The Neumann gap of a polyomino of 18 squares

· · · · A · ·
· · · B C · ·
D E F G H I J
K L M N O · ·
· · · P Q · ·
· · · R · · ·

With ∂ψ/∂n = 0 on the boundary of these 18 unit squares, the continuum −∇² has λ₁ = 0. Bound λ₂. Where does the comparison with a graph lose?

Bounds are rounded outwards (lower ones down, upper ones up). Widths come from the printed bounds.

Let m be the mean of ψ on a square. Over adjacent pairs, Σ(m − m′)² ≤ ∫|∇ψ|², and the variance within the squares is at most ∫|∇ψ|²/π². Adding the variances between and within them gives 1/λ₂ ≤ 1/a + 1/π², where a is the gap of the squares' graph Laplacian.

Dropping CH, KL, LM, MN, NO and PQ leaves a tree. Join every pair of squares by its path. By Cauchy–Schwarz, 18/a is at most the largest total length of the paths through one link.

link | smaller side | sizes | each side's summed distances to it | total length
FG | DEFKLM | 6, 12 | 9, 23 | 6×12 + 12×9 + 6×23 = 318
GH | HIJOQ | 5, 13 | 6, 27 | 5×13 + 13×6 + 5×27 = 278
EF | DEKL | 4, 14 | 4, 36 | 4×14 + 14×4 + 4×36 = 256
BG | ABC | 3, 15 | 3, 32 | 3×15 + 15×3 + 3×32 = 186
GN | NPR | 3, 15 | 3, 32 | 3×15 + 15×3 + 3×32 = 186
DE | DK | 2, 16 | 1, 51 | 2×16 + 16×1 + 2×51 = 150
BC | AC | 2, 16 | 1, 47 | 2×16 + 16×1 + 2×47 = 142
NP | PR | 2, 16 | 1, 47 | 2×16 + 16×1 + 2×47 = 142
HI | IJ | 2, 16 | 1, 43 | 2×16 + 16×1 + 2×43 = 134
HO | OQ | 2, 16 | 1, 43 | 2×16 + 16×1 + 2×43 = 134
DK | K | 1, 17 | 0, 67 | 17 + 67 = 84
AC | A | 1, 17 | 0, 63 | 17 + 63 = 80
PR | R | 1, 17 | 0, 63 | 17 + 63 = 80
IJ | J | 1, 17 | 0, 59 | 17 + 59 = 76
OQ | Q | 1, 17 | 0, 59 | 17 + 59 = 76
EL | L | 1, 17 | 0, 53 | 17 + 53 = 70
FM | M | 1, 17 | 0, 43 | 17 + 43 = 60

So a ≥ 3/53 and λ₂ ≥ 0.0562. The full Laplacian has the diagonal (1, 2, 3, 2, 3, 3, 4, 4, 2, 1, 2, 3, 3, 4, 3, 3, 2, 1). With 0.209 taken off it, the pivots are 0.791, 1.79, 0.968, 1.79, 2.23, 2.34, 2.48, 1.76, 1.22, −0.027, 1.09, 0.925, 1.77, 5.12, 0.831, 2.58, 0.292, 0.012. Only J's is negative, so a > 0.209 and λ₂ ≥ 0.204. From above, try a bilinear ψ with these corner values:

  ·   ·   ·   · −12 −12   ·   ·
  ·   ·   ·  −7 −10 −11   ·   ·
 24  21  13  −1  −7 −12 −19 −22
 24  21  13   3  −5 −11 −19 −22
 24  21  13   1  −4  −6   ·   ·
  ·   ·   ·  −4  −4  −5   ·   ·
  ·   ·   ·  −4  −4   ·   ·   ·

Summed from A to R, ∫|∇ψ|² = (16 + 252 + 76 + 54 + 384 + 904 + 352 + 196 + 340 + 54 + 54 + 384 + 736 + 264 + 166 + 100 + 16 + 0)/6 = 2174/3, ∫ψ² = (4564 + 1530 + 3634 + 18252 + 10596 + 2212 + 400 + 2854 + 8542 + 15156 + 18252 + 10596 + 2392 + 186 + 1600 + 316 + 820 + 576)/36 = 51239/18 and ∫ψ = −1/4. Without its mean, ψ gives λ₂ ≤ 0.255. On triangles of diameter h, Crouzeix–Raviart elements with Liu's correction, and conforming linear ones, give these lower and upper bounds:

h | edges | lower | upper | width/upper | time
1 | 121 | 0.219 | 0.255 | 14% | 8 ms
1/2 | 458 | 0.229 | 0.243 | 5.8% | 20 ms
1/4 | 1780 | 0.2332 | 0.2385 | 2.2% | 30 ms
1/8 | 7016 | 0.2347 | 0.2368 | 0.89% | 0.2 s (also bounding λ₃ to λ₆)

Test each step on an accurate normalized trial state, of energy 0.2357 (uncertified). Its Σ(m − m′)² is 0.208, which is 88% of that energy. Its means carry 98.2% of the norm, and their Rayleigh quotient on the graph is 0.212, against a ≈ 0.209. The largest jumps in m are 0.19 at FG, 0.17 at EF, 0.17 at MN and 0.17 at LM.